When do the charges 5 and −6 bind the state (0,0,1)?

An electron in ℝ³ has H = −½Δ − 5/r_A + 6/r_B in atomic units, with A and B fixed R apart. In ξ = (r_A+r_B)/R and η = (r_B−r_A)/R, that state has axial angular momentum m = 1, no node in ξ and no node in η. We enclose the critical distance R* beyond which its energy E is negative.

Bounds are rounded outwards (lower ones down, upper ones up). Gaps and percentages come from the printed bounds, and the last table's shares are rounded down.

Far apart it is A's n = 2 parabolic state with n₁ = 0 and n₂ = 0, and E ≈ −25/8 + 6/R, whose first two terms cancel at R = 1.92. By scaling, a level once bound stays so as R grows. At zero energy, 2r_Ar_B·H splits into X = −∂(ξ²−1)∂ + 1/(ξ²−1) + Rξ and Y = −∂(1−η²)∂ + 1/(1−η²) − 11Rη. The state is bound exactly when X's lowest eigenvalue α and Y's lowest β have α + β < 0.
Put κ² = 2R and x = κ(ξ−1). Expand in Laguerre functions, f = √x e^(−x/2) Σ cₖLₖ⁽¹⁾(x), whose squared norms go as the binomials C(k+1,1). X is the diagonal κ(2k+2) + κ²/2 + ¼, plus D†D with D = x d/dx + ½, minus 0.5κ/(x+2κ). D†D is a sum of squares, Σ ¼C(k+1,1)[k·cₖ₋₁ − (k+2)cₖ₊₁]². The last term is −1/4 plus more squares, since f²x/(x+2κ) is the minimum of (f−d)² + xd²/(2κ) over a second series d with coefficients dₖ. On series Σ (2l+1)uₗPₗ⁽¹⁾(η) of associated Legendre functions, Y has the form Σ C(l+1,2)[(2l+1)(l²+l−11R)uₗ² + 11R(l+2)(uₗ−uₗ₊₁)²]. Dropping squares lowers every eigenvalue, setting coefficients to zero raises it, and the negative pivots of Gaussian elimination count a form's negative eigenvalues. Forms are shown rounded, but their pivots come from the exact ones.

Take κ = 1.7, so R = 1.445, and drop the squares that reach k ≥ 3 or l ≥ 6. X − 5.2 leaves a tail ≥ 9.84 and
−0.355c₀² + 6.09c₁² + 19.34c₂² + 0.25(2c₁)² + 0.5(c₀ − 3c₂)² + 0.25(c₀ − d₀)² + 0.5(c₁ − d₁)² + 0.75(c₂ − d₂)² + 0.1471(d₀ − d₁)² + 0.4412(d₁ − d₂)²,
with the pivots 0.397 (d₀), 0.238 (c₀), 0.998 (d₁), 7.34 (c₁), 0.989 (d₂), 13.7 (c₂), so α ≥ 5.2. Y + 5.2 leaves a tail ≥ 31.3 and this matrix:
l | diagonal | to l+1 | pivot
1 | 21.6 | −47.69 | 21.6
2 | 168 | −190.7 | 62.7
3 | 722.4 | −476.9 | 142
4 | 2268 | −953.7 | 671
5 | 4139 | – | 2784
With no negative pivot, β ≥ −5.2, so R* ≥ 1.445.

Take κ = 1.75, so R = 1.53125, and zero the coefficients with k ≥ 3 or l ≥ 6. X − 5.6 leaves the form
−0.5688c₀² + 5.863c₁² + 19.29c₂² + 0.25(2c₁)² + 0.5(c₀ − 3c₂)² + 0.75(2c₁)² + (3c₂)² + 0.25(c₀ − d₀)² + 0.5(c₁ − d₁)² + 0.75(c₂ − d₂)² + 0.1429(d₀ − d₁)² + 0.4286(d₁ − d₂)² + 0.8571d₂²,
with the pivots 0.393 (d₀), 0.0222 (c₀), 0.647 (d₁), 9.98 (c₁), 1.74 (d₂), −143 (c₂), so α < 5.6. Y + 5.6 leaves this matrix:
l | diagonal | to l+1 | pivot
1 | 22.8 | −50.53 | 22.8
2 | 174 | −202.1 | 62.0
3 | 739.2 | −505.3 | 80.3
4 | 2304 | −1011 | −874
5 | 5874 | – | 7043
With one negative pivot, β < −5.6, so R* < 1.53125.

With R tuned, longer cuts close in on R*:
Laguerre terms | Legendre terms | R* ≥ | R* < | gap/R* | time
2 | 2 | 0.75 | 2.19 | 96% | 9 ms
2 | 3 | 1.15 | 1.58 | 29% | 9 ms
3 | 4 | 1.450 | 1.503 | 3.5% | 10 ms
3 | 5 | 1.4893 | 1.4975 | 0.55% | 10 ms
4 | 6 | 1.4918 | 1.4972 | 0.36% | 20 ms
6 | 6 | 1.49597 | 1.49640 | 0.029% | 20 ms
9 | 6 | 1.496256 | 1.496324 | 0.0045% | 30 ms
9 | 7 | 1.4963129 | 1.4963179 | 0.00033% | 30 ms
13 | 8 | 1.49631674 | 1.49631684 | 6.7×10⁻⁶% | 50 ms
The estimate 1.92 was 28% too large.

Past 1.50, separation at E < 0 encloses the energy:
R | E | share of −25/8, at least | large-R series
1.6 | [−0.0966, −0.0965] | 3.0% | 0.625
1.9 | [−0.393, −0.392] | 12% | 0.0329
2.4 | [−0.828, −0.827] | 26% | −0.625
3 | [−1.23, −1.22] | 39% | −1.13
4.5 | [−1.82, −1.81] | 57% | −1.79
7.5 | [−2.33, −2.32] | 74% | −2.33